Lower bounds from smaller clusters, for a biexciton with hole masses 3 and 2 and electron masses 3 and 1 in a plane

Four point charges move in a continuous plane, with H = Σ pᵢ²/2mᵢ + Σᵢ<ⱼ qᵢqⱼ/rᵢⱼ and ħ = 1. Particles 1 to 4 have charges +1, −1, +1, −1 and masses 3, 3, 2, 1. E is the bottom of the spectrum, at zero total momentum. Labels such as 12 name groups of particles. Bound E by splitting H.

Bounds are rounded outwards (lower ones down, upper ones up). Gaps, and percentages of them, come from the printed numbers.

If H is split into pieces, E is at least the sum of their ground energies. An attraction −g/r with kinetic energy νk²/2, where the momentum k is conjugate to the separation, has the ground energy −2g²/ν. An isolated pair has ν = 1/mᵢ + 1/mⱼ:
attracting pairs | g | ν | energy alone
12 | 1 | 2/3 | −3
14 | 1 | 4/3 | −1.5
23 | 1 | 5/6 | −2.4
34 | 1 | 1.5 | −4/3

Drop the repulsions (13, 24) and divide each particle's kinetic energy equally among its attractions. Rounded down, the pairs get ν₁₂ = 1/3; ν₁₄ = 2/3; ν₂₃ = 5/12; ν₃₄ = 0.75, so E ≥ −2[1/(1/3) + 1/(2/3) + 1/(5/12) + 1/0.75] ≥ −16.467. Better, particle 1 gives 0.93 to 12 and 0.07 to 14; 2 gives 0.69 to 12 and 0.31 to 23; 3 gives 0.88 to 23 and 0.12 to 34; 4 gives 0.52 to 14 and 0.48 to 34. Then ν₁₂ = ν₃₄ = 0.54; ν₁₄ = ν₂₃ = 0.5433, and E ≥ −2[2 × 1/0.54 + 2 × 1/0.5433] ≥ −14.770.

At zero total momentum p₁ can be eliminated, and any combination Σcₙpₙ with cⱼ − cᵢ = 1 (and c₁ = 0) is conjugate to the separation of i and j. A semidefinite program picks
k₁₂ = p₂ + 0.649p₃ + 0.432p₄, ν₁₂ = 0.579
k₁₄ = 0.198p₂ + 0.326p₃ + p₄, ν₁₄ = 0.856
k₂₃ = −0.262p₂ + 0.738p₃ + 0.21p₄, ν₂₃ = 0.669
k₃₄ = −0.091p₂ − 0.385p₃ + 0.615p₄, ν₃₄ = 0.896
To three decimals, Σνk² is 0.666p₂² + 0.832p₃² + 1.332p₄² + 0.666p₂·p₃ + 0.665p₂·p₄ + 0.666p₃·p₄, and twice the kinetic energy is 0.667p₂² + 0.833p₃² + 1.333p₄² + 0.667p₂·p₃ + 0.667p₂·p₄ + 0.667p₃·p₄. Unrounded, the latter minus the former is positive semidefinite. So E ≥ −2[1/0.579 + 1/0.856 + 1/0.669 + 1/0.896] ≥ −11.013.

A triple can also keep part of a repulsion. Each takes a positive part of the kinetic form, which fixes its three ν (rounded here, with their shares of the isolated values; the rest of each is spent in triples that lack that pair). Its energy is at least inf (hφ)/φ for its Hamiltonian h and any φ > 0 (Barta). Here log φ is a polynomial of 255 terms in compactified distances, and Bernstein expansions verify the infimum. With optimized shares:
124: potential −0.39/r₁₂ − 0.71/r₁₄ + 0.6/r₂₄, with ν₁₂ = 0.2608 (39%), ν₁₄ = 0.7120 (53%), ν₂₄ = 0.2503 (19%). Its pair 14 alone would have −1.416, and the triple is above −1.4434.
123: potential −0.61/r₁₂ − 0.72/r₂₃ + 0.79/r₁₃, with ν₁₂ = 0.3953 (59%), ν₂₃ = 0.5401 (65%), ν₁₃ = 0.1886 (23%). Its pair 23 alone would have −1.920, and the triple is above −2.0363.
234: potential −0.28/r₂₃ − 0.61/r₃₄ + 0.4/r₂₄, with ν₂₃ = 0.2577 (31%), ν₃₄ = 0.7392 (49%), ν₂₄ = 0.1868 (14%). Its pair 34 alone would have −1.007, and the triple is above −1.0235.
134: potential −0.29/r₁₄ − 0.39/r₃₄ + 0.21/r₁₃, with ν₁₄ = 0.4510 (34%), ν₃₄ = 0.5665 (38%), ν₁₃ = 0.0431 (5.2%). Its pair 34 alone would have −0.5370, and the triple is above −0.7911, by a smaller φ of 71 terms.
So E ≥ −1.4434 − 2.0363 − 1.0235 − 0.7911 ≥ −5.295.

From above, 200 correlated Gaussians give E ≤ −4.557, in ball arithmetic. Relative to that energy:
pieces | E ≥ | gap | seconds
pairs, equal shares | −16.467 | 261% | –
pairs, tuned shares | −14.770 | 224% | –
pairs, mixed momenta | −11.013 | 142% | 0.04
triples | −5.295 | 16% | 280
Thus −5.295 ≤ E ≤ −4.557, from the row for triples. Triples close 89% of the gap that pairs leave.

The rest is uncertified. The triples' own trial energies add up to −5.170, so up to about 17% of their gap comes from bounding them, and the rest from the splitting. With the repulsions dropped, the best triples would give about −10.6. In the Gaussian state the repulsion is 1.73 (13) and 1.58 (24), or 51% of the pairs' gap of 6.456. Each triple's mean in that state exceeds its bound. The last column is the loss, relative to |E|, of the best splitting without that triple and its copies.
triple | mean | excess, over all copies | loss without it
124 | −1.2262 | 0.2172 | 13%
123 | −1.8733 | 0.1630 | 26%
234 | −0.8447 | 0.1788 | 8.0%
134 | −0.6137 | 0.1774 | 4.3%

The relaxations' optimal ⟨1/r⟩, beside the Gaussian state's:
pairs | coupling | pairs' optimum | triples' optimum | Gaussians
12 | −1 | 6.91 | 4.6 | 5.00
13 | +1 | dropped | 1.5 | 1.73
14 | −1 | 4.67 | 2.6 | 2.09
23 | −1 | 5.98 | 3.3 | 2.90
24 | +1 | dropped | 1.4 | 1.58
34 | −1 | 4.46 | 2.6 | 2.44